Boundary terms in a cluster bound for the Kondo–Hubbard model on the chain of face-sharing octahedra at n = 1/2

Spin-½ electrons move on an infinite one-dimensional lattice with sites A, B and C in each cell. Each site i also has a localized spin ½, labelled i′. Each cell's bonds, with the far end's cell offset in brackets, are of two types:
  α (in triangles): A–B, A–C, B–C, with t = 1
  β (between triangles): A–B(1), A–C(1), B–A(1), B–C(1), C–A(1), C–B(1), with t = 0.25
Each site has six bonds.

  H = −Σ_bonds t T_ij + Σ_sites [U d_i + J_K S_i·S_i′],

with T_ij = Σ_σ (c†_iσ c_jσ + h.c.), n_i = n_i↑ + n_i↓, d_i = n_i↑ n_i↓ and S_i the spin at i. Here U = 4 and J_K = −2. There are n = 1/2 electrons per site, or 3/2 per cell, and e is the ground-state energy per site.

Take the cluster A0 B0 C0 A1, with sites numbered 1 to 4 in that order. Sites are named by position, so B1 is site B of cell 1. Which equalities between the means of equivalent operators raise its lower bound on e most, starting from equal weights?

Bounds are rounded outwards (lower ones down, upper ones up). Gaps and percentages come from the printed numbers.

Averaging a ground state over the lattice's symmetries keeps its energy and gives equivalent terms equal means. All sites are equivalent. So if a cluster operator h has the same total coefficient, for each type of term, as one cell of H − μ Σ n_i, then 3e − 1.5μ = ⟨h⟩, which is at least the lowest level λ of h over all sectors of particle number and Sᶻ. Each bound has its own best μ, and a cluster's means refer to a mixture of the lowest states of h with the right density. The cluster has the bonds α 12 13 23, β 24 34. Equal weights give
  h = −(T_12 + T_13 + T_23) − 0.75(T_24 + T_34) − 1.5(S_1·S_1′ + S_2·S_2′ + S_3·S_3′ + S_4·S_4′) + 3(d_1 + d_2 + d_3 + d_4) − μ[0.75(n_1 + n_2 + n_3 + n_4)],
and e ≥ −1.4543 at μ ≈ −0.03. The largest sector has 346 states. Some of the means that should agree are (uncertified)
  S_1·S_1′ 0.076, S_2·S_2′ 0.080, S_4·S_4′ 0.064;
  d_1 0.022, d_2 0.043, d_4 0.008;
  T_12 0.980, T_23 1.054;
  n_1 0.477, n_2 0.588, n_4 0.347.

Upper bounds come from trial states. Uncorrelated sites, filled at random so as to minimize just the on-site terms, have energy −0.25. A Fermi sea among frozen local spins in a quadrupled cell (hardly any net spin, densities that differ by up to 0.20 on equivalent sites) gives e ≤ −1.0033. Matrix-product states of bond dimension 16, 40 and 100 give e ≤ −1.0852, −1.0926 and −1.0963. A gap is the distance from a lower bound to −1.0963, relative to the energy −0.25 + 1.0963 = 0.8463 gained over the uncorrelated sites.

If operators F and G are equivalent in the lattice, a multiple of F − G may be added to h, and the best one forces ⟨F⟩ = ⟨G⟩. Below, operators are averaged over the permutations generated by (2 3). We write X_ij = Σ_σ (c†_iσ c_jσ + h.c.) n_i,−σ, Y_ij = Σ_σ (c†_iσ c_jσ + h.c.)(n_i,−σ − n_j,−σ)², S_ij = ½ c†_i σ c_j + h.c. (σ being the Pauli matrices) and R_kij = c†_k↑ c†_k↓ (c_i↓ c_j↑ + c_j↓ c_i↑) + h.c. For the five types of operator whose means disagree most, among simple ones on up to three orbitals, imposing just the most violated relation gives
  S_1′·S_2′ − S_2′·S_3′, with mean 0.715: e ≥ −1.4474;
  n_1 S_1′·S_2′ − n_2 S_2′·S_3′, with mean 0.414: e ≥ −1.4470;
  n_2 S_1′·S_3′ − n_1 S_2′·S_3′, with mean 0.352: e ≥ −1.4480;
  n_2 − n_4, with mean 0.241: e ≥ −1.4320;
  Y_23 − Y_12, with mean 0.155: e ≥ −1.4453.
Each step below makes such trials and keeps the best, reoptimizing all coefficients. An arrow is a translation, and ~ another symmetry.
step | F | G | their sites | ⟨F⟩, ⟨G⟩ before | both after | lower bound | its rise as a share of the starting gap
1 | n_2 | n_4 | B0 ~ A1 | 0.588, 0.347 | 0.512 | −1.4320 | 6.2%
2 | S_1′·S_12 | S_2′·S_23 | A0 B0 ~ B0 C0 | 0.104, 0.007 | 0.054 | −1.4224 | 2.7%
3 | X_23 | X_12 | B0 C0 ~ A0 B0 | 0.202, 0.133 | 0.178 | −1.4181 | 1.2%
4 | X_14 | X_41 | A0 A1 ~ A1 A0 | 0.185, 0.136 | 0.167 | −1.4141 | 1.1%
5 | S_4·S_4′ | S_2·S_2′ | A1 ~ B0 | 0.087, 0.067 | 0.073 | −1.4115 | 0.7%
6 | T_12 | T_23 | A0 B0 ~ B0 C0 | 0.917, 0.912 | 0.915 | −1.4115 | 0%
7 | R_213 | R_123 | B0 A0 C0 ~ A0 B0 C0 | 0.173, 0.168 | 0.171 | −1.4115 | 0%

At step 2 the largest mismatch, 0.724 between S_1′·S_2′ and S_2′·S_3′, would have gained 0.0056, against 0.0096 for the one kept. Steps 2, 3, 4 and 7 bring in operators that h did not contain. Rounded to three decimals, the final certificate, at μ = −0.601, adds to h
  0.55(n_2 − n_4) + 0.223(S_1′·S_12 − S_2′·S_23) + 0.619(X_23 − X_12) + 0.403(X_14 − X_41) + 0.717(S_4·S_4′ − S_2·S_2′) + 0.047(T_12 − T_23) + 0.063(R_213 − R_123).
With 0, 1, 2, … electrons the lowest levels are about 0.00, −2.21, −3.333, −3.28, −1.51, 1.35, 5.02, 9.71, 15.61. The proved minimum gives e ≥ [−3.3328 − 0.601 × 1.5]/3 ≥ −1.4115.

Optimizing the weights of H's terms imposes 7 relations and gives −1.4113. Whole families (on any orbitals, primed or not), with P_ij = c†_i↑ c†_i↓ c_j↓ c_j↑ + h.c., add to that:
family | more relations | lower bound | share of that gap closed
+ n_k S_i·S_j | 16 | −1.4110 | 0.1%
+ S_k·S_ij | 6 | −1.4111 | 0.1%
+ the families on up to two orbitals together | 18 | −1.4111 | 0.1%
+ the families on up to three orbitals together | 59 | −1.4110 | 0.1%
The single families' largest mismatches at the optimized weights are n_2 S_1′·S_2′ −0.115 against n_2 S_2′·S_3′ −0.124; S_2′·S_12 0.055 against S_2′·S_23 0.053.
The families S_i·S_j, d_k S_i·S_j, n_k T_ij, n_i n_j, P_ij, X_ij, Y_ij, n_i d_j, d_i d_j, R_kij and d_k T_ij, with 37 relations in all, gain next to nothing alone and have no row. The last row took 0.6 s from a warm start, and the seven chosen relations reach 99% of its gain over their starting point.

The gap 0.3147 of the best bound splits among the terms of H by the difference of their uncertified means:
term | coefficient per site | mean in the bound | in the best trial state | part of the gap
S_i·S_i′ | −2 | 0.07225 | 0.08561 | −0.0267
d_i | 4 | 0.02665 | 0.02122 | −0.0217
T_ij on α bonds | −1 | 0.91542 | 0.89033 | 0.0251
T_ij on β bonds | −0.5 | 0.91530 | 0.23947 | 0.3379
These approximate parts add up to 0.3146.

Result: −1.4110 ≤ e ≤ −1.0963, a gap of 37%. The lower bound comes from adding the family n_k S_i·S_j, by a separate certificate that is not shown. The best mean-field energy found, −1.0033, is too high by 0.0930 to 0.4077.